Consistent marginals for the spin-½ XX chain with a field along z and a field along x

Each site n ∈ ℤ has a spin Sₙ of length ½ (ħ = 1), and

H = Σₙ [−(SˣₙSˣₙ₊₁ + SʸₙSʸₙ₊₁) − 0.75 Sᶻₙ − 0.5 Sˣₙ].

Bound the ground-state energy per site, e, by requiring a cluster's density matrix to look translation invariant.

Gaps and percentages come from the printed, rounded numbers, unless stated otherwise.

On S₁S₂S₃, sharing each term equally among its copies gives

K = −(1/2) (Sˣ₁Sˣ₂ + Sʸ₁Sʸ₂ + Sˣ₂Sˣ₃ + Sʸ₂Sʸ₃) − (1/4) (Sᶻ₁ + Sᶻ₂ + Sᶻ₃) − (1/6) (Sˣ₁ + Sˣ₂ + Sˣ₃),

whose translates add up to H. The lowest of the 8 levels of K is −0.6282. So e ≥ −0.6282 (bounds are verified and rounded outwards). Averaged over translations, the true state has the same reduced density matrix (marginal) on S₁S₂ and S₂S₃, and minimizing ⟨K⟩ under that condition raises the bound to −0.61641. To see what matters, each row below requires one more operator to have the same mean on all its copies in the cluster. Each was picked for its gain and simplicity, from up to 13 tried at that step.

operator | copies' means in the previous optimal density matrix | e ≥ | part of the full gain so far
Sᶻₙ | 0.23, 0.12, 0.23 | −0.6221 | 52%
Sˣₙ | 0.430, 0.409, 0.430 | −0.61641 | 100%

The multipliers of these conditions add terms that cancel between translates. Rounded, they give the certificate

K′ = −0.5 (Sˣ₁Sˣ₂ + Sʸ₁Sʸ₂) − 0.5 (Sˣ₂Sˣ₃ + Sʸ₂Sʸ₃) − 0.1 Sᶻ₁ − 0.55 Sᶻ₂ − 0.1 Sᶻ₃ + 0.05 Sˣ₁ − 0.6 Sˣ₂ + 0.05 Sˣ₃.

The lowest of the 8 levels of K′ is −0.61644. So e ≥ −0.6165. The last row's −0.61641 uses the multipliers before rounding, in a separate certificate.

On S₁…S₄, equal shares give −0.6215, and equal marginals on S₁S₂S₃ and S₂S₃S₄ give −0.6109.

operator | copies' means in the previous optimal density matrix | e ≥ | part of the full gain so far | lost if only this row is dropped (from unrounded values)
Sᶻₙ | 0.25, 0.16, 0.16, 0.25 | −0.6170 | 42% | 85%
Sˣₙ | 0.436, 0.422, 0.422, 0.436 | −0.6139 | 72% | 52%
SˣₙSˣₙ₊₁ + SʸₙSʸₙ₊₁ | 0.260, 0.223, 0.260 | −0.6110 | 99% | 27%

Rounded, the multipliers of these conditions give

K″ = −0.25 (Sˣ₁Sˣ₂ + Sʸ₁Sʸ₂) − 0.5 (Sˣ₂Sˣ₃ + Sʸ₂Sʸ₃) − 0.25 (Sˣ₃Sˣ₄ + Sʸ₃Sʸ₄) − 0.02 Sᶻ₁ − 0.355 Sᶻ₂ − 0.355 Sᶻ₃ − 0.02 Sᶻ₄ + 0.08 Sˣ₁ − 0.33 Sˣ₂ − 0.33 Sˣ₃ + 0.08 Sˣ₄.

The lowest of the 16 levels of K″ is −0.61122. So e ≥ −0.6113. The last row's −0.6110 uses the multipliers before rounding, and the full −0.6109 uses all the conditions, in separate certificates.

Matrix-product states of bond dimension χ give e ≤ −0.609466 (χ = 2) and −0.609491 (χ = 4 to 32). The best product state found has −0.591719, so the correlation energy is about 0.017772. The table's three lower bounds impose no condition, equal means for the terms of H, and equal marginals. The gap from the third to −0.609491 is given relative to the correlation energy.

cluster | states | no condition | terms of H | marginals | gap | time
S₁S₂ | 4 | −0.646 | −0.646 | −0.646 | 205% | 0.4 s
S₁S₂S₃ | 8 | −0.6282 | −0.61641 | −0.61641 | 39% | 0.02 s
S₁…S₄ | 16 | −0.6215 | −0.6110 | −0.6109 | 7.9% | 0.02 s
S₁…S₅ | 32 | −0.6187 | −0.60992 | −0.60986 | 2.1% | 0.04 s
S₁…S₆ | 64 | −0.6170 | −0.60966 | −0.60961 | 0.67% | 0.1 s
S₁…S₇ | 128 | −0.6158 | −0.609570 | −0.609526 | 0.20% | 2 s

Hence −0.609526 ≤ e ≤ −0.609491. The lower bound comes from the marginals on S₁…S₇, by a separate certificate that is not printed.

uncertified mean | optimum on 3 spins | on 7 | trial state
SˣₙSˣₙ₊₁ + SʸₙSʸₙ₊₁ | 0.255 | 0.235 | 0.235
Sᶻₙ | 0.202 | 0.210 | 0.210
Sˣₙ | 0.419 | 0.434 | 0.434

The optimum has entropy under 0.01 bits on S₁S₂S₃ but 0.22 on S₁S₂, a drop that no translation-invariant state can have. On S₁…S₇ the drop is 0.13 bits.

With coefficient g on O = Sˣₙ, equal marginals within S₁…S₆ and freshly optimized trial states with χ ≤ 16 give:

g | e ≥ | e ≤ | product state | gap | ⟨O⟩ at the optimum | in the trial state
−0.25 | −0.50462 | −0.50421 | −0.48524 | 2.2% | 0.403 | 0.405
−0.5 | −0.60961 | −0.609491 | −0.591719 | 0.67% | 0.433 | 0.434
−0.75 | −0.720162 | −0.720119 | −0.703758 | 0.26% | 0.450 | 0.450
−1 | −0.834077 | −0.834056 | −0.819078 | 0.14% | 0.461 | 0.461
−1.5 | −1.068097 | −1.068090 | −1.055498 | 0.056% | 0.474 | 0.474